Certified bond orders and charges of 1,4-dihydropyrazine in the Hubbard model

The molecule is C₄H₆N₂, with the SMILES C1=CNC=CN1. Its six heavy atoms, numbered in that order, have one π orbital each, and the six bonds are 1–2–3–4–5–6 and 1–6. The Hamiltonian is H = −t Σ hᵢⱼ + Σ εᵢnᵢ + U Σ nᵢ↑nᵢ↓, where hᵢⱼ = Σσ (c†ᵢσ cⱼσ + h.c.) hops along a bond. Here t = 1 and U = 1.5, so energies are in units of t. The site energy εᵢ is −2.25 on nitrogens 3 and 6, and 0 elsewhere.

Consider the lowest state of this finite lattice model with eight π electrons and total spin S = Sᶻ = 0, or the equal mixture if there are several. We bound its expectation values of nine local operators X, such as h₁₂, n₃, n₁↑n₁↓ and S₁·S₂. A bond's order is ⟨hᵢⱼ⟩/2.

Bounds are rounded outwards (lower ones down, upper ones up). Ratios and percentages come from the printed numbers.

The Hückel levels are −3.171, −2.779, −1, −0.079, 1 and 1.529, so eight free electrons close a shell below a gap of 1.079. Atom by atom, the frontier orbitals are (0.42, 0.42, −0.39, 0.42, 0.42, −0.39) at −0.079 and (0.50, −0.50, 0, 0.50, −0.50, 0) at 1. A numerical eigenvector of spin 0 over 225 determinants shows that the lowest singlet has ⟨H⟩ ≤ −9.9785, against −9.7452 for the best determinant found, a correlation energy of 0.2333. So that singlet's ⟨X⟩ lies between the least and greatest values over all moments that obey its ceiling on ⟨H⟩, make ⟨A†B⟩ a positive semidefinite matrix, and have ⟨A†Z⟩ = 0 for Z = Σnᵢ − 8 and the total Sᶻ and S⁺. They are also invariant under spin rotations and the four permutations of the atoms that preserve H. A and B run over 1, cᵢσ, nᵢ, nᵢ↑nᵢ↓, cᵢ↑cᵢ↓ and the spins Sᵢ and the families below, together with adjoints, spin-rotated images and i ↔ j.

level | added | moments | ⟨H⟩ ≥ | room under the ceiling | room/correlation energy | seconds for all X
1 | nᵢ↓cᵢ↑ on the 6 atoms | 56 | −10.0740 | 0.0955 | 41% | 1.7
2 | Sᶻᵢcⱼ↑ + S⁻ᵢcⱼ↓ on the 6 bonds; Sᶻᵢcₖ↑ + S⁻ᵢcₖ↓ on the 6 pairs i, k two bonds apart | 158 | −9.9900 | 0.0115 | 4.9% | 4.8
3 | c†ᵢσ cⱼσ′ and cᵢσ cⱼσ′ on the 6 bonds; c†ⱼ↓cᵢ↑cᵢ↓ on the 6 bonds; nᵢcⱼ↑ on the 6 bonds | 358 | −9.9803 | 0.0018 | 0.77% | 17
4 | stationarity conditions, ⟨[H, A†B]⟩ = 0, true of any eigenstate, for A and B of the form cᵢ↑ or nᵢ↓cᵢ↑ | 358 | −9.9801 | 0.0016 | 0.69% | 16

Each end of each interval on ⟨X⟩ has its own verified certificate.

X | free electrons | level 1 | level 2 | level 3 | level 4 | symmetry-averaged trial state
h₁₂ | 1.877 | [1.37, 1.83] | [1.655, 1.779] | [1.7085, 1.7541] | [1.7255, 1.7385] | 1.7355
h₁₆ | 0.464 | [0.43, 0.71] | [0.477, 0.558] | [0.4958, 0.5259] | [0.5073, 0.5142] | 0.5091
h₁₂ − h₁₆ | 1.413 | [0.69, 1.38] | [1.109, 1.291] | [1.1872, 1.2538] | [1.2114, 1.2311] | 1.2264
n₁ | 1.061 | [1.050, 1.144] | [1.064, 1.093] | [1.0708, 1.0813] | [1.0753, 1.0766] | 1.0756
n₃ | 1.877 | [1.712, 1.900] | [1.815, 1.872] | [1.8374, 1.8584] | [1.8468, 1.8494] | 1.8487
n₁↑n₁↓ | 0.282 | [0.155, 0.253] | [0.196, 0.233] | [0.2079, 0.2220] | [0.2145, 0.2155] | 0.2152
n₃↑n₃↓ | 0.881 | [0.715, 0.901] | [0.820, 0.874] | [0.8413, 0.8615] | [0.8504, 0.8529] | 0.8523
S₁·S₂ | −0.330 | [−0.58, 0.58] | [−0.459, −0.404] | [−0.4405, −0.4198] | [−0.4310, −0.4284] | −0.4304
S₁·S₆ | −0.020 | [−0.34, 0.34] | [−0.032, −0.012] | [−0.0229, −0.0163] | [−0.0218, −0.0173] | −0.0193

Level 1 proves that bond 1–2 has a higher order than 1–6, that the interaction lowers ⟨n₁↑n₁↓⟩ and that atom 1 has a negative π charge. Level 2 proves that the interaction lowers ⟨S₁·S₂⟩. Subtracting level 4's intervals of h₁₂ and h₁₆ would give [1.2113, 1.2312], about the same as bounding the difference itself.

A worse trial state raises the ceiling. At level 3 the interval for h₁₆ then grows like this:

ceiling raised by | room | interval | width/√room
0 | 0.0018 | [0.4958, 0.5259] | 0.71
0.002 | 0.0038 | [0.4885, 0.5329] | 0.72
0.005 | 0.0068 | [0.4806, 0.5404] | 0.73
0.03 | 0.0318 | [0.4435, 0.5743] | 0.73

From the first row to the third, the width goes as the room to the power 0.52, near the ½ expected if the least energy at fixed ⟨X⟩ is quadratic in ⟨X⟩.